Anticommutators of three-fermion operators for the Hubbard model on an infinite decorated chain of three sites per cell

The number of electrons is free. h is the hopping below for each spin, plus U(n↑ − ½)(n↓ − ½) on each site of one cell. H is the sum of h over all shifts of the site numbers by multiples of 3. Enclose the ground-state energy per cell, e₀, for
  (a) the hopping (−3c₁†c₂ − c₁†c₄ − c₂†c₃ − c₂†c₅ − c₃†c₅ + h.c.), with U = 32, 32, 16 site by site
  (b) the hopping (−c₁†c₂ − 4c₁†c₄ − 2c₂†c₃ − 2c₂†c₅ − 4c₃†c₅ + h.c.), with U = 24, 24, 8 site by site
  (c) the hopping (−c₁†c₂ − 4c₁†c₄ − c₂†c₃ − c₂†c₅ − c₃†c₅ + h.c.), with U = 8
  (d) the hopping (−2c₁†c₂ − 2c₁†c₄ − 2c₂†c₃ − 2c₂†c₅ − 3c₃†c₅ + h.c.), with U = 8

Bounds are rounded outwards (lower ones down, upper ones up). Percentages come from the rounded numbers as printed.

(a) For the annihilator χ of one site and spin, let ζ = 2n − 1 for the opposite spin there. Let η be (U/8)ζχ plus each neighbour's annihilator times a share of that bond's hopping. Then η†η + ηη† is the number r², the sum of the squared coefficients. With A = rχ + η and B = rχ − η, A†A + BB† = 2r(r + K), where K is the site's shares of the bonds plus half its interaction. So K ≥ −r. Take, for one translate of each site,
  at c₄, η = 4ζc₄ − (1/2)c₁ − (3/2)c₅ − (1/2)c₇, r² = 16 + 1/4 + 9/4 + 1/4 = 75/4
  at c₅, η = 4ζc₅ − (1/2)c₂ − (1/2)c₃ − (3/2)c₄ − (1/2)c₆ − (1/2)c₈, r² = 16 + 1/4 + 1/4 + 9/4 + 1/4 + 1/4 = 77/4
  at c₃, η = 2ζc₃ − (1/2)c₂ − (1/2)c₅, r² = 4 + 1/4 + 1/4 = 9/2
Each bond's two shares add up to its hopping, so H is the sum of the K over sites and spins, and e₀ ≥ −2(5√3/2 + √77/2 + 3√2/2) = −3√2 − 5√3 − √77 ≥ −21.6779.

For an upper bound, use a product of dimers, between which hopping has mean 0. A dimer with hopping t and repulsions U and U′ has the ground-state energy −√(4t² + (U + U′)²/16), and a lone electron has −U/4. Take the dimer 1–2 in every cell, and one electron on each remaining site. Then e₀ ≤ −√(36 + 256) − 4 = −4 − 2√73 ≤ −21.0880.

Hence −21.6779 ≤ e₀ ≤ −21.0880, a gap of 54% of the trial energy's depth below the level of separate atoms (at −20).

(b) Take, for one translate of each site,
  at c₄, η = 3ζc₄ − 2c₁ − (1/2)c₅ − 2c₇, r² = 9 + 4 + 1/4 + 4 = 69/4
  at c₅, η = 3ζc₅ − c₂ − 3c₃ − (1/2)c₄ − (3/2)c₆ − c₈, r² = 9 + 1 + 9 + 1/4 + 9/4 + 1 = 45/2
  at c₃, η = ζc₃ − (1/2)c₂ − c₅, r² = 1 + 1/4 + 1 = 9/4
So e₀ ≥ −2(√69/2 + 3√10/2 + 3/2) = −3 − 3√10 − √69 ≥ −20.7935.

Take the dimers 3–5, 4–7 and 6–8, repeated every six sites. Averaging over two cells, e₀ ≤ (−√(64 + 64) − √(64 + 144) − √(64 + 64))/2 = −8√2 − 2√13 ≤ −18.5248.

Hence −20.7935 ≤ e₀ ≤ −18.5248, a gap of 50% of the trial energy's depth below the level of separate atoms (at −14).

(c) Take, for one translate of each site,
  at c₄, η = ζc₄ − 2c₁ − (1/2)c₅ − 2c₇, r² = 1 + 4 + 1/4 + 4 = 37/4
  at c₅, η = ζc₅ − (1/2)c₂ − (1/2)c₃ − (1/2)c₄ − (1/2)c₆ − (1/2)c₈, r² = 1 + 1/4 + 1/4 + 1/4 + 1/4 + 1/4 = 9/4
  at c₃, η = ζc₃ − (1/2)c₂ − (1/2)c₅, r² = 1 + 1/4 + 1/4 = 3/2
So e₀ ≥ −2(√37/2 + 3/2 + √6/2) = −3 − √6 − √37 ≥ −11.5323.

Take the dimers 2–3, 4–7 and 5–6, repeated every six sites. Averaging over two cells, e₀ ≤ (−√(4 + 16) − √(64 + 16) − √(4 + 16))/2 = −4√5 ≤ −8.9442.

Hence −11.5323 ≤ e₀ ≤ −8.9442, a gap of 88% of the trial energy's depth below the level of separate atoms (at −6).

(d) Take, for one translate of each site,
  at c₄, η = ζc₄ − c₁ − (1/2)c₅ − c₇, r² = 1 + 1 + 1/4 + 1 = 13/4
  at c₅, η = ζc₅ − c₂ − 2c₃ − (3/2)c₄ − (3/2)c₆ − c₈, r² = 1 + 1 + 4 + 9/4 + 9/4 + 1 = 23/2
  at c₃, η = ζc₃ − (1/2)c₂ − c₅, r² = 1 + 1/4 + 1 = 9/4
So e₀ ≥ −2(√13/2 + √46/2 + 3/2) = −3 − √13 − √46 ≥ −13.3879.

Take the dimers 3–5, 4–7 and 6–8, repeated every six sites. Averaging over two cells, e₀ ≤ (−√(36 + 16) − √(16 + 16) − √(36 + 16))/2 = −2√2 − 2√13 ≤ −10.0395.

Hence −13.3879 ≤ e₀ ≤ −10.0395, a gap of 83% of the trial energy's depth below the level of separate atoms (at −6).